An off-centre donor in a parabolic well

The confinement has ω_z = 0.25. In effective atomic units and without spin, H = ½p² + 0.03125(z − 4)² − 1/r. Enclose E, the second level with L_z = m = 0, in the 3D continuum.

Bounds, including intermediate ones, are rounded outwards (lower ones down, upper ones up). Gaps and percentages come from the printed numbers.

Expanded, H = H₀ − 1/r with H₀ = ½p² + 0.03125z² − 0.25z + 0.5. Its spectrum in the sector starts at E₀ = 0.5·0.25 = 0.125.

Dropping the harmonic terms leaves the Coulomb level n = 2, so E ≥ −1/8. Giving 0.43p² to the attraction puts its level n = 2 at −0.125/0.86. Then H₀ − 0.43p² starts at 0.125·√0.14 ≥ 0.0467. Together, E ≥ −0.0987.

To prove E ≥ ε, show that H − ε has at most one negative eigenvalue. For a share t of the kinetic energy, write H − ε = [t(p² + λ²)/2 − 1/r] + W. The bracket is diagonal in the Sturmians, which are Coulomb functions with the common exponent λ and ⟨1/r⟩ = 1. Its entries are tλn − 1, with n = radial nodes + ℓ + 1, so only the first few are negative. If W ≥ 0, then W ≥ WP(PWP)⁻¹PW for any projector P (Aronszajn), and with P on a few Sturmians that leaves a finite matrix.

Now P takes all Sturmians with n ≤ N. The upper bound is Rayleigh–Ritz's in the same shells, with its own λ, and both are checked in interval arithmetic.
N | functions | λ | t | lower | upper | gap/binding | seconds, given λ
2 | 3 | 0.6 | 0.74 | −0.072 | 0.21 | 2.6 | 0.01
3 | 6 | 0.85 | 0.35 | −0.026 | 0.069 | 0.88 | 0.02
5 | 15 | 0.85 | 0.28 | 0.004 | 0.037 | 0.31 | 0.02
7 | 28 | 0.85 | 0.263 | 0.0121 | 0.0232 | 0.10 | 0.02
10 | 55 | 0.85 | 0.256 | 0.0150 | 0.0184 | 0.032 | 0.03
14 | 105 | 1.2 | 0.137 | 0.01676 | 0.01731 | 0.0051 | 0.06
20 | 210 | 1.2 | 0.137 | 0.017137 | 0.0171756 | 3.6e-4 | 0.2
28 | 406 | 1.5 | 0.09 | 0.01716955 | 0.01717065 | 1.0e-5 | 0.3
36 | 666 | 1.5 | 0.09 | 0.017170505 | 0.017170532 | 2.5e-7 | 1
The binding energy obeys 0.107829468 ≤ E₀ − E ≤ 0.107829495, and relative gaps use its lower end. The earlier lower bounds fall short of the best upper one by 132% (free atom) and 107% (shared kinetic energy). For a host like GaN (mass 0.22, permittivity 9.5) the energy unit is 66.3 meV, so this level lies about 7.15 meV below E₀.

Keeping only the lowest angular momenta, at N = 20 and the same λ, with t searched afresh:
max ℓ | its weight in ψ at N = 36 (uncertified) | lower | upper
0 | 0.5499 | −0.12 | 0.60
1 | 0.2834 | −0.064 | 0.097
2 | 0.0284 | −0.041 | 0.043
3 | 0.0799 | −0.009 | 0.038
4 | 0.0307 | 0.0072 | 0.0265

The best Ritz function's moments (uncertified) are ⟨1/r⟩ ≈ 0.391, ⟨x² + y²⟩ ≈ 32.5, ⟨z²⟩ ≈ 14.2 and ⟨z⟩ ≈ 3.13.

Other levels, bounded the same way:
sector | level | lower | upper | level − E ≥ | ≤
m = 1 | 1 | 0.02350 | 0.02351 | 0.00632 | 0.00634
m = 2 | 1 | 0.06593 | 0.06610 | 0.04875 | 0.04893
m = 0 | 1 | −0.10326 | −0.10325 | −0.12044 | −0.12042

Varying a factor on the confining frequencies:
factor | E₀ | binding at least | at most
0.3 | 0.0375 | 0.14482 | 0.14484
0.7 | 0.0875 | 0.14164 | 0.14166
1 | 0.125 | 0.10782 | 0.10783
1.4 | 0.175 | 0.07498 | 0.07542